From density inequalities to an energy bound: Lr²⁵⁺

The lawrencium ion Lr²⁵⁺ has 78 electrons and a fixed nucleus, with H = Σᵢ(−½∇ᵢ² − 103/rᵢ) + W (continuum, nonrelativistic, atomic units), where W sums 1/rᵢⱼ over 3003 pairs. A state with density ρ has kinetic energy T ≥ K∫ρ^(5/3) with K = 2.235 (Lieb–Thirring, with Frank, Hundertmark, Jex and Nam's constant), and ⟨W⟩ ≥ D(ρ) − C∫ρ^(4/3) with C = 1.68 (Lieb–Oxford), where D is the Hartree energy. Use them to bound Lr²⁵⁺'s lowest energy E.

Bounds are rounded outwards (lower ones down, upper ones up). Gaps and percentages come from the printed numbers.

The Hartree–Fock determinant [Xe] 4f¹⁴ 5d¹⁰ ¹S gives E ≤ −33334. It has T = 33334 against K∫ρ^(5/3) = 24843, and a repulsion 495 below its Hartree energy against the allowance C∫ρ^(4/3) = 1085 (ρ spherically averaged). So Lieb–Thirring gives away 8491, or 25% of T, and Lieb–Oxford 590.

Without W, Lieb–Thirring gives E ≥ −1.471 × 103² × 78^(1/3) ≥ −66679, where the exact shells give −103²(2/2 + 8/8 + 18/18 + 32/32 + 18/50) ≥ −46256. To keep W, use D(ρ) ≥ ∫Vρ − D(σ), which drops D(ρ − σ) ≥ 0. Here σ is a sum of Gaussians of charges q and radii a, with the potential V = Σq erf(r/a)/r. Then E ≥ 78μ − D(σ) + ∫min[Kρ^(5/3) − Cρ^(4/3) − (103/r − V + μ)ρ], minimized over ρ at each point. With (q, a) = (1.4, 0.0067), (8, 0.032), (25.4, 0.1), (43, 0.29) and μ = −33, E ≥ −50279. That is still 4023 below the bare shells.

Instead, apply Lieb–Thirring only to a share ε of T, just to tame the concave term, and keep the rest exact. As f(ρ) = εKρ^(5/3) − Cρ^(4/3) ≥ −C²ρ/(4εK), that costs about εT + 78C²/(4εK) = 33334ε + 24.6/ε, which suggests ε ≈ 0.027. The full bound is best at ε = 0.027, which leaves 78 electrons in h = −0.4865∇² − 103/r + V − C²/(0.108K), a shift of about 11.7. Then (q, a) = (1.2, 0.0083), (4.9, 0.032), (13.4, 0.082), (31.8, 0.21), (26.7, 0.49) gives D(σ) ≤ 11155.73 (the unrounded sum of self-energies near 69.2, 299, 874, 1921, 580 and cross terms near 201, 220, 205, 73.8, 842, 828, 301, 2133, 813, 1797) and, per electron, the lower bounds 1s² −4795.81, 2s² −873.90, 2p⁶ −848.54, 3s² −251.96, 3p⁶ −239.51, 3d¹⁰ −216.34, 4s² −90.97, 4p⁶ −85.06, 4d¹⁰ −74.03, 4f¹⁴ −58.72, 5s² −44.88, 5p⁶ −42.35, 5d¹⁰ −37.78, so E ≥ −23511.38 − 11155.73 ≥ −34668.

A better line under f is a tangent to its convex envelope g, taken at the local value of σ: f(ρ) ≥ g(σ) + g′(σ)(ρ − σ). For ε = 0.038, g = f above ρ = (C/(2εK))³ = 968, where the determinant has about 21 electrons. Now h = −0.481∇² − 103/r + V + g′(σ), with (q, a) = (0.16, 0.0043), (1.2, 0.0099), (5.1, 0.034), (13.3, 0.084), (31.9, 0.21), (26.4, 0.49). The tables give its terms at a few radii (adding V's parts as rounded), and then its filled levels beside the unscreened ones.

r | σ | V | g′(σ)
0.01 | 108000 | 16 + 102 + 165 + 178 + 171 + 61 = 693 | 214
0.02 | 24700 | 8 + 60 + 152 + 175 + 171 + 61 = 627 | 54.8
0.05 | 6130 | 3 + 24 + 98 + 160 + 168 + 61 = 514 | 6.42
0.1 | 1510 | 2 + 12 + 51 + 121 + 159 + 60 = 405 | −7.07
0.2 | 298 | 0.8 + 6.0 + 25.5 + 66.4 + 131.1 + 57.6 = 287.4 | −8.31
0.5 | 16.4 | 0.3 + 2.4 + 10.2 + 26.6 + 63.8 + 44.9 = 148.2 | −8.31
1 | 0.626 | 0.2 + 1.2 + 5.1 + 13.3 + 31.9 + 26.3 = 78.0 | −8.31

subshell | electrons | −103²/(1.924n²) | determinant's orbital energy | level ≥
1s | 2 | −5514 | −4719 | −4647.20
2s | 2 | −1379 | −864 | −854.80
2p | 6 | −1379 | −839 | −832.66
3s | 2 | −613 | −246 | −246.39
3p | 6 | −613 | −234 | −235.16
3d | 10 | −613 | −211 | −213.88
4s | 2 | −345 | −84.0 | −87.19
4p | 6 | −345 | −77.9 | −81.63
4d | 10 | −345 | −66.6 | −71.05
4f | 14 | −345 | −50.8 | −56.08
5s | 2 | −221 | −35.7 | −41.46
5p | 6 | −221 | −32.9 | −39.04
5d | 10 | −221 | −27.9 | −34.59

With D(σ) ≤ 11218.25 (the unrounded sum of self-energies near 2.38, 58.0, 305, 840, 1933, 567 and cross terms near 20.1, 26.9, 28.5, 27.4, 9.73, 195, 213, 205, 72.9, 845, 863, 309, 2117, 797, 1783) and ∫[σg′(σ) − g(σ)] ≤ 340.24, E ≥ −22865.34 − 11218.25 − 340.24 ≥ −34424. Other shares, with σ refitted, give:

ε | constant shift: E ≥ | tangent: E ≥ | gain
0.009 | −35878 | −35871 | 7
0.02 | −34745 | −34655 | 90
0.08 | −36007 | −34670 | 1337
0.2 | −41178 | −35783 | 5395

Evaluating each step in the determinant splits the gap (uncertified):

step | constant, ε = 0.027 | tangent, ε = 0.038
Lieb–Oxford | 590 | 590
Lieb–Thirring on εT | 229 | 323
replacing f by a line | 498 | 166
D(ρ − σ) | 1 | 2
the rest (orbital relaxation, mesh and rounding) | 16 | 9

The pointwise, constant and tangent bounds miss the determinant by 51%, 4.0% and 3.3% of its energy. In the last, Lieb–Oxford causes 54% of the gap. The bound −34424 closes 92% of the bare shells' gap. Onsager's smearing, which needs no share of T, gives the best bound, E ≥ −33812. The pointwise, constant and tangent bounds took 0.6, 1 and 7 seconds, but the constant one started from the σ of Onsager's bound, which took 7.